Thermal correlation of the spin-½ XY model on the quartz net with two types of bond at T = 8

The infinite quartz net has sites A, B and C in each cell (x,y,z). With a bare letter meaning cell 0, the bonds of type 1 are the translates of A–B(−1,0,0), A–C(−1,0,−1) and B–C; those of type 2 are the translates of A–B, A–C(0,−1,−1) and B–C(0,−1,0). Each site has Pauli matrices X, Y, Z, and H is the sum of XᵢXⱼ + YᵢYⱼ over bonds of type 1 and −(1/2) XᵢXⱼ − (1/2) YᵢYⱼ over bonds of type 2. Bound ⟨X₁X₂⟩, where spin 1 is on A and spin 2 is on B(−1,0,0), in any equilibrium state at temperature T = 8 that has all of H's symmetries.

Bounds are rounded outwards (lower ones down, upper ones up), unless marked "about". Gaps come from the printed numbers.

In equilibrium no local operator a can lower the free energy, which gives the energy–entropy balance ⟨a†[H,a]⟩/T ≥ ⟨a†a⟩ ln(⟨a†a⟩/⟨aa†⟩). The right side is convex, and so at least its tangent (1 + t)⟨a†a⟩ − c⟨aa†⟩ whenever c ≥ eᵗ.

Number the nearby sites 3 = C(−1,0,−1), 4 = B, 5 = C(0,−1,−1), 6 = C(−1,0,0), 7 = A(−1,0,0), 8 = C(−1,−1,0). Then [H, X₁] = −2iZ₁Y₂ − 2iZ₁Y₃ + iZ₁Y₄ + iZ₁Y₅ and [H, Z₁] = −2iY₁X₂ + 2iX₁Y₂ − 2iY₁X₃ + 2iX₁Y₃ + iY₁X₄ − iX₁Y₄ + iY₁X₅ − iX₁Y₅, and so on. Symmetry, with complex conjugation, reduces the averages needed below to m₁ = ⟨X₁X₂⟩, m₂ = ⟨Z₁Z₂⟩, m₃ = ⟨X₁X₄⟩, m₄ = ⟨X₂X₃⟩, m₅ = ⟨X₂X₄⟩ and m₆ = ⟨X₂X₅⟩. Each inequality is scaled to whole numbers.

For a lower bound:
a = X₂ − X₁ − iY₁Z₂ + iZ₁Y₂ has ⟨a†a⟩ = 4 − 8m₁ − 4m₂, ⟨aa†⟩ = 4 + 4m₂ and ⟨a†[H,a]⟩ = 8 − 32m₁ − 8m₂ + 16m₃ + 16m₄ − 8m₅ − 8m₆, and with t = 1, c = 11/4 gives 4 + 12m₁ + 18m₂ + 2m₃ + 2m₄ − m₅ − m₆ ≥ 0.
a = Z₂ − iX₁Y₂ + iY₁X₂ − Z₁ has ⟨a†a⟩ = 4 − 8m₁ − 4m₂, ⟨aa†⟩ = 4 + 8m₁ − 4m₂ and ⟨a†[H,a]⟩ = 16 − 48m₁ − 16m₂ + 16m₃ + 16m₄ − 8m₅ − 8m₆, and with t = 3/2, c = 9/2 gives 10 + 50m₁ − 10m₂ + 2m₃ + 2m₄ − m₅ − m₆ ≥ 0.
Added with weights 4, 7, these make 86 + 398m₁ + 2m₂ + 22m₃ + 22m₄ − 11m₅ − 11m₆ ≥ 0. As no m exceeds 1 in size, m₁ ≥ −77/199, about −0.387.

For an upper bound:
a = X₁X₂ + Y₁Y₂ + Z₁Z₂ has ⟨a†a⟩ = 3 − 4m₁ − 2m₂, ⟨aa†⟩ = 3 − 4m₁ − 2m₂ and ⟨a†[H,a]⟩ = −16m₁ + 16m₃ + 16m₄ − 8m₅ − 8m₆, and with t = 0, c = 1 gives −2m₁ + 2m₃ + 2m₄ − m₅ − m₆ ≥ 0.
a = X₂ − X₁ + iY₁Z₂ − iZ₁Y₂ has ⟨a†a⟩ = 4 + 4m₂, ⟨aa†⟩ = 4 − 8m₁ − 4m₂ and ⟨a†[H,a]⟩ = −8 − 16m₁ − 8m₂ + 16m₃, and with t = 1/4, c = 9/7 gives −3 − 43m₁ − 39m₂ + 7m₃ ≥ 0.
a = Z₂ + iX₁Y₂ − iY₁X₂ − Z₁ has ⟨a†a⟩ = 4 + 8m₁ − 4m₂, ⟨aa†⟩ = 4 − 8m₁ − 4m₂ and ⟨a†[H,a]⟩ = −16 − 48m₁ + 16m₂ + 16m₃ − 16m₄ + 8m₅ + 8m₆, and with t = 1/4, c = 9/7 gives −13 − 184m₁ + 13m₂ + 14m₃ − 14m₄ + 7m₅ + 7m₆ ≥ 0.
Added with weights 18, 1, 3, these make −42 − 631m₁ + 85m₃ − 6m₄ + 3m₅ + 3m₆ ≥ 0. As no m exceeds 1 in size, m₁ ≤ 55/631, about 0.087.

Imposing this for every a on k connected sites, at 12 equally spaced t up to ±0.55, with stationarity and positive density matrices on k + 1 sites, is a semidefinite program. Gaps are relative to the size of a 14-site cluster's uncertified −0.12.
k | shapes of k sites | unknown averages | m₁ ≥ | m₁ ≤ | gap | time
1 | 1 | 4 | −1.000 | 0.502 | 1252% | 0.1 s
2 | 2 | 12 | −0.196 | −0.073 | 103% | 0.3 s
3 | 4 | 174 | −0.166 | −0.094 | 60% | 4 s

At k = 3, the range is [−0.708, 0.708] without the balance inequalities, [−0.365, −0.092] with only the negative t, [−0.167, −0.081] with only the positive t, and [−0.172, −0.094] with four t up to ±0.45. Leaving out stationarity changes neither end by as much as 0.001. At other temperatures, with the t spaced to suit, it is [−0.033, −0.029] at T = 32, [−0.070, −0.055] at T = 16, [−0.441, −0.129] at T = 4 and [−0.673, −0.113] at T = 2.